4-state Potts chain, with J₁, J₂ and J₄

Each site of an infinite chain has a colour s, which is a, b, c or d. The energy is the sum over i of w = J₁δ(sᵢ₋₁, sᵢ) + J₂δ(sᵢ₋₂, sᵢ) + J₄δ(sᵢ₋₄, sᵢ). Bound the least energy per site, E₀, over all sequences, for (J₁, J₂, J₄) = (−3, 1, 1), (−1, 2, −1), (−2, 1, 2) and (−2, −1, 1).

The colours are equivalent, so after each step they are renamed in order of first appearance in the state. A sequence is a walk v → v′ on 15 states, the last four symbols, and w(x) is the cost of appending x. For any function u, u(v′) − u(v) telescopes, so E₀ ≥ min [w + u(v′) − u(v)] over all steps. Any cycle's mean cost is an upper bound, and the best u reaches the minimum mean cycle.

For (−3, 1, 1), no step is cheaper than appending b to aaab, so E₀ ≥ −3. Let fₖ(v) = min [w + fₖ₋₁(v′)], with f₀ = 0, be the least cost of k steps from v.

v | w(a) | w(b) | w(c) | w(d) | f₁ | f₂ | f₃ | f₄
aaaa | −1 | 0 | 0 | 0 | −1 | −3 | −5 | −7
aaab | 2 | −3 | 0 | 0 | −3 | −5 | −7 | −8
aaba | −2 | 1 | 0 | 0 | −2 | −3 | −5 | −7
aabb | 1 | −2 | 0 | 0 | −2 | −4 | −5 | −7
aabc | 1 | 1 | −3 | 0 | −3 | −5 | −7 | −8
abaa | −1 | 0 | 0 | 0 | −1 | −3 | −5 | −7
abab | 2 | −3 | 0 | 0 | −3 | −4 | −6 | −8
abac | 2 | 0 | −3 | 0 | −3 | −5 | −7 | −8
abba | −2 | 1 | 0 | 0 | −2 | −4 | −6 | −7
abbb | 1 | −2 | 0 | 0 | −2 | −3 | −5 | −7
abbc | 1 | 1 | −3 | 0 | −3 | −5 | −7 | −8
abca | −2 | 0 | 1 | 0 | −2 | −4 | −6 | −7
abcb | 1 | −3 | 1 | 0 | −3 | −4 | −6 | −8
abcc | 1 | 0 | −2 | 0 | −2 | −4 | −5 | −7
abcd | 1 | 0 | 1 | −3 | −3 | −5 | −7 | −8

Cutting the walk into free pieces of k steps gives E₀ ≥ min fₖ/k = −3, −5/2, −7/3, −2. Karp's algorithm finds the cycle (aaaabbbb), which gives E₀ ≤ −7/4, leaving gaps of 33%, 20%, 16%, 6.7%. Gaps are relative to the full range of the energy per site, from the minimum to the maximum mean cycle, 15/4. Take u = min [fₖ + (7/4)k] over k = 0 to 4. Then no excess Δ = w + u(v′) − u(v) + 7/4 is negative:

v | u | Δ(a) | Δ(b) | Δ(c) | Δ(d)
aaaa | 0 | 3/4 | 0 | 0 | 0
aaab | −7/4 | 21/4 | 0 | 7/4 | 7/4
aaba | −1/4 | 0 | 7/4 | 1/4 | 1/4
aabb | −1/2 | 5/2 | 0 | 1/2 | 1/2
aabc | −7/4 | 15/4 | 13/4 | 0 | 7/4
abaa | 0 | 1/2 | 1 | 0 | 0
abab | −5/4 | 15/4 | 0 | 5/4 | 5/4
abac | −7/4 | 17/4 | 11/4 | 0 | 7/4
abba | −3/4 | 0 | 13/4 | 3/4 | 3/4
abbb | −1/4 | 5/4 | 0 | 1/4 | 1/4
abbc | −7/4 | 11/4 | 17/4 | 0 | 7/4
abca | −3/4 | 0 | 7/4 | 9/4 | 3/4
abcb | −5/4 | 9/4 | 0 | 11/4 | 5/4
abcc | −1/2 | 3/2 | 3/2 | 0 | 1/2
abcd | −7/4 | 11/4 | 11/4 | 13/4 | 0

Δ vanishes along aaab → aabb → abbb → aaaa → aaab, which repeats (aaaabbbb), so E₀ = (3J₁ + 2J₂)/4 = −7/4. In all, 6 steps on 4 states lie on such cycles. The largest eigenvalue of their adjacency matrix is the root 1.3161 of x⁴ − 3, whose logarithm, 0.275, is the residual entropy per site. Now vary J₂ alone. As E₀ is concave, certificates at the crossings and limits (not shown) prove the whole table.

a ground state | E₀ | range
(a) | J₂ − 2 | J₂ ≤ −1/2
(aaaabbbb) | (2J₂ − 9)/4 | −1/2 ≤ J₂ ≤ 3/2
(aabbcc) | −3/2 | J₂ ≥ 3/2

For (−1, 2, −1), no step is cheaper than appending a to aaba, so E₀ ≥ −1 − 1 = −2.

v | w(a) | w(b) | w(c) | w(d) | f₁ | f₂ | f₃ | f₄
aaaa | 0 | 0 | 0 | 0 | 0 | −1 | −2 | −4
aaab | 1 | −1 | 0 | 0 | −1 | −2 | −4 | −5
aaba | −2 | 2 | 0 | 0 | −2 | −2 | −4 | −5
aabb | −1 | 1 | 0 | 0 | −1 | −3 | −4 | −6
aabc | −1 | 2 | −1 | 0 | −1 | −3 | −4 | −5
abaa | 0 | 0 | 0 | 0 | 0 | −2 | −3 | −5
abab | 1 | −1 | 0 | 0 | −1 | −1 | −3 | −4
abac | 1 | 0 | −1 | 0 | −1 | −2 | −3 | −4
abba | −2 | 2 | 0 | 0 | −2 | −3 | −5 | −6
abbb | −1 | 1 | 0 | 0 | −1 | −2 | −3 | −5
abbc | −1 | 2 | −1 | 0 | −1 | −2 | −4 | −5
abca | −2 | 0 | 2 | 0 | −2 | −3 | −4 | −5
abcb | −1 | −1 | 2 | 0 | −1 | −2 | −3 | −4
abcc | −1 | 0 | 1 | 0 | −1 | −2 | −3 | −5
abcd | −1 | 0 | 2 | −1 | −1 | −2 | −3 | −4

So E₀ ≥ min fₖ/k = −2, −3/2, −5/3, −3/2. Karp's algorithm finds the cycle (aabb), which gives E₀ ≤ −3/2, leaving gaps of 20%, 0, 6.7%, 0. Gaps are relative to the full range, 5/2. Take u = min [fₖ + (3/2)k] over k = 0 to 4. Then no excess Δ = w + u(v′) − u(v) + 3/2 is negative:

v | u | Δ(a) | Δ(b) | Δ(c) | Δ(d)
aaaa | 0 | 3/2 | 3/2 | 3/2 | 3/2
aaab | 0 | 2 | 1/2 | 3/2 | 3/2
aaba | −1/2 | 0 | 4 | 2 | 2
aabb | 0 | 0 | 5/2 | 3/2 | 3/2
aabc | 0 | 0 | 7/2 | 1/2 | 3/2
abaa | 0 | 3/2 | 1 | 3/2 | 3/2
abab | 0 | 5/2 | 1/2 | 3/2 | 3/2
abac | 0 | 5/2 | 1 | 1/2 | 3/2
abba | −1/2 | 0 | 7/2 | 2 | 2
abbb | 0 | 1/2 | 5/2 | 3/2 | 3/2
abbc | 0 | 1/2 | 3 | 1/2 | 3/2
abca | −1/2 | 0 | 3/2 | 4 | 2
abcb | 0 | 1/2 | 1/2 | 7/2 | 3/2
abcc | 0 | 1/2 | 1 | 5/2 | 3/2
abcd | 0 | 1/2 | 1 | 7/2 | 1/2

Δ vanishes along abba → aabb → abba, which repeats (aabb), so E₀ = (J₁ + 2J₄)/2 = −3/2. No other cycle ties. Now vary J₄ alone.

a ground state | E₀ | range
(aabb) | (2J₄ − 1)/2 | J₄ ≤ 0
(aabbcc) | −1/2 | J₄ ≥ 0

For (−2, 1, 2), no step is cheaper than appending b to aaab, so E₀ ≥ −2.

v | w(a) | w(b) | w(c) | w(d) | f₁ | f₂ | f₃ | f₄
aaaa | 1 | 0 | 0 | 0 | 0 | −2 | −3 | −4
aaab | 3 | −2 | 0 | 0 | −2 | −3 | −4 | −5
aaba | 0 | 1 | 0 | 0 | 0 | −2 | −3 | −4
aabb | 2 | −1 | 0 | 0 | −1 | −2 | −3 | −4
aabc | 2 | 1 | −2 | 0 | −2 | −3 | −4 | −5
abaa | 1 | 0 | 0 | 0 | 0 | −2 | −3 | −4
abab | 3 | −2 | 0 | 0 | −2 | −2 | −4 | −5
abac | 3 | 0 | −2 | 0 | −2 | −3 | −4 | −5
abba | 0 | 1 | 0 | 0 | 0 | −2 | −3 | −4
abbb | 2 | −1 | 0 | 0 | −1 | −2 | −3 | −4
abbc | 2 | 1 | −2 | 0 | −2 | −3 | −4 | −5
abca | 0 | 0 | 1 | 0 | 0 | −2 | −3 | −4
abcb | 2 | −2 | 1 | 0 | −2 | −2 | −4 | −5
abcc | 2 | 0 | −1 | 0 | −1 | −2 | −3 | −4
abcd | 2 | 0 | 1 | −2 | −2 | −3 | −4 | −5

So E₀ ≥ min fₖ/k = −2, −3/2, −4/3, −5/4. Karp's algorithm finds the cycle (aabbcc), which gives E₀ ≤ −1, leaving gaps of 25%, 13%, 8.3%, 6.3%. Gaps are relative to the full range, 4. Take u = min [fₖ + k] over k = 0 to 4. Then no excess Δ = w + u(v′) − u(v) + 1 is negative:

v | u | Δ(a) | Δ(b) | Δ(c) | Δ(d)
aaaa | 0 | 2 | 0 | 0 | 0
aaab | −1 | 5 | 0 | 1 | 1
aaba | 0 | 1 | 1 | 0 | 0
aabb | 0 | 3 | 0 | 0 | 0
aabc | −1 | 4 | 2 | 0 | 1
abaa | 0 | 2 | 1 | 0 | 0
abab | −1 | 4 | 0 | 1 | 1
abac | −1 | 4 | 2 | 0 | 1
abba | 0 | 1 | 2 | 0 | 0
abbb | 0 | 2 | 0 | 0 | 0
abbc | −1 | 3 | 3 | 0 | 1
abca | 0 | 1 | 1 | 1 | 0
abcb | −1 | 3 | 0 | 2 | 1
abcc | 0 | 2 | 1 | 0 | 0
abcd | −1 | 3 | 2 | 2 | 0

Δ vanishes along abbc → aabb → abbc, which repeats (aabbcc), so E₀ = J₁/2 = −1. Other cycles, such as (aaaabbbb) and (aaabbbccc), have no excess either. In all, 11 steps on 5 states lie on such cycles. The largest eigenvalue of their adjacency matrix is the root 1.9523 of x⁴ − 2x² − 2x − 3, whose logarithm, 0.669, is the residual entropy per site. Now vary J₂ alone.

a ground state | E₀ | range
(a) | J₂ | J₂ ≤ −3
(aaaabbbb) | (J₂ − 3)/2 | −3 ≤ J₂ ≤ 1
(aabbcc) | −1 | J₂ ≥ 1

For (−2, −1, 1), no step is cheaper than appending b to aabb, so E₀ ≥ −2 − 1 = −3.

v | w(a) | w(b) | w(c) | w(d) | f₁ | f₂ | f₃ | f₄
aaaa | −2 | 0 | 0 | 0 | −2 | −4 | −6 | −8
aaab | 0 | −2 | 0 | 0 | −2 | −5 | −8 | −10
aaba | −1 | −1 | 0 | 0 | −1 | −3 | −6 | −8
aabb | 1 | −3 | 0 | 0 | −3 | −6 | −8 | −10
aabc | 1 | −1 | −2 | 0 | −2 | −5 | −8 | −10
abaa | −2 | 0 | 0 | 0 | −2 | −5 | −7 | −9
abab | 0 | −2 | 0 | 0 | −2 | −4 | −7 | −9
abac | 0 | 0 | −2 | 0 | −2 | −5 | −8 | −10
abba | −1 | −1 | 0 | 0 | −1 | −4 | −7 | −9
abbb | 1 | −3 | 0 | 0 | −3 | −5 | −7 | −9
abbc | 1 | −1 | −2 | 0 | −2 | −5 | −8 | −10
abca | −1 | 0 | −1 | 0 | −1 | −4 | −7 | −9
abcb | 1 | −2 | −1 | 0 | −2 | −4 | −7 | −9
abcc | 1 | 0 | −3 | 0 | −3 | −6 | −8 | −10
abcd | 1 | 0 | −1 | −2 | −2 | −5 | −8 | −10

So E₀ ≥ min fₖ/k = −3, −3, −8/3, −5/2. Karp's algorithm finds the cycle (a), which gives E₀ ≤ −2, leaving gaps of 33%, 33%, 22%, 17%. Gaps are relative to the full range, 3. Take u = min [fₖ + 2k] over k = 0 to 4. Then no excess Δ = w + u(v′) − u(v) + 2 is negative:

v | u | Δ(a) | Δ(b) | Δ(c) | Δ(d)
aaaa | 0 | 0 | 0 | 0 | 0
aaab | −2 | 4 | 0 | 2 | 2
aaba | 0 | 0 | 0 | 0 | 0
aabb | −2 | 4 | 0 | 2 | 2
aabc | −2 | 4 | 2 | 0 | 2
abaa | −1 | 0 | 2 | 1 | 1
abab | −1 | 2 | 0 | 1 | 1
abac | −2 | 3 | 3 | 0 | 2
abba | −1 | 0 | 2 | 1 | 1
abbb | −1 | 2 | 0 | 1 | 1
abbc | −2 | 3 | 3 | 0 | 2
abca | −1 | 0 | 2 | 1 | 1
abcb | −1 | 2 | 0 | 1 | 1
abcc | −2 | 3 | 3 | 0 | 2
abcd | −2 | 3 | 3 | 2 | 0

Δ vanishes along aaaa → aaaa, which repeats (a), so E₀ = J₁ + J₂ + J₄ = −2. Other cycles, such as (aaaabbbb), have no excess either. In all, 7 steps on 4 states lie on such cycles. The largest eigenvalue of their adjacency matrix is the root 1.6581 of x⁴ − x³ − 3, whose logarithm, 0.506, is the residual entropy per site. Now vary J₂ alone.

a ground state | E₀ | range
(a) | J₂ − 1 | J₂ ≤ −1
(aaaabbbb) | (J₂ − 3)/2 | −1 ≤ J₂ ≤ 1
(aabbcc) | −1 | J₂ ≥ 1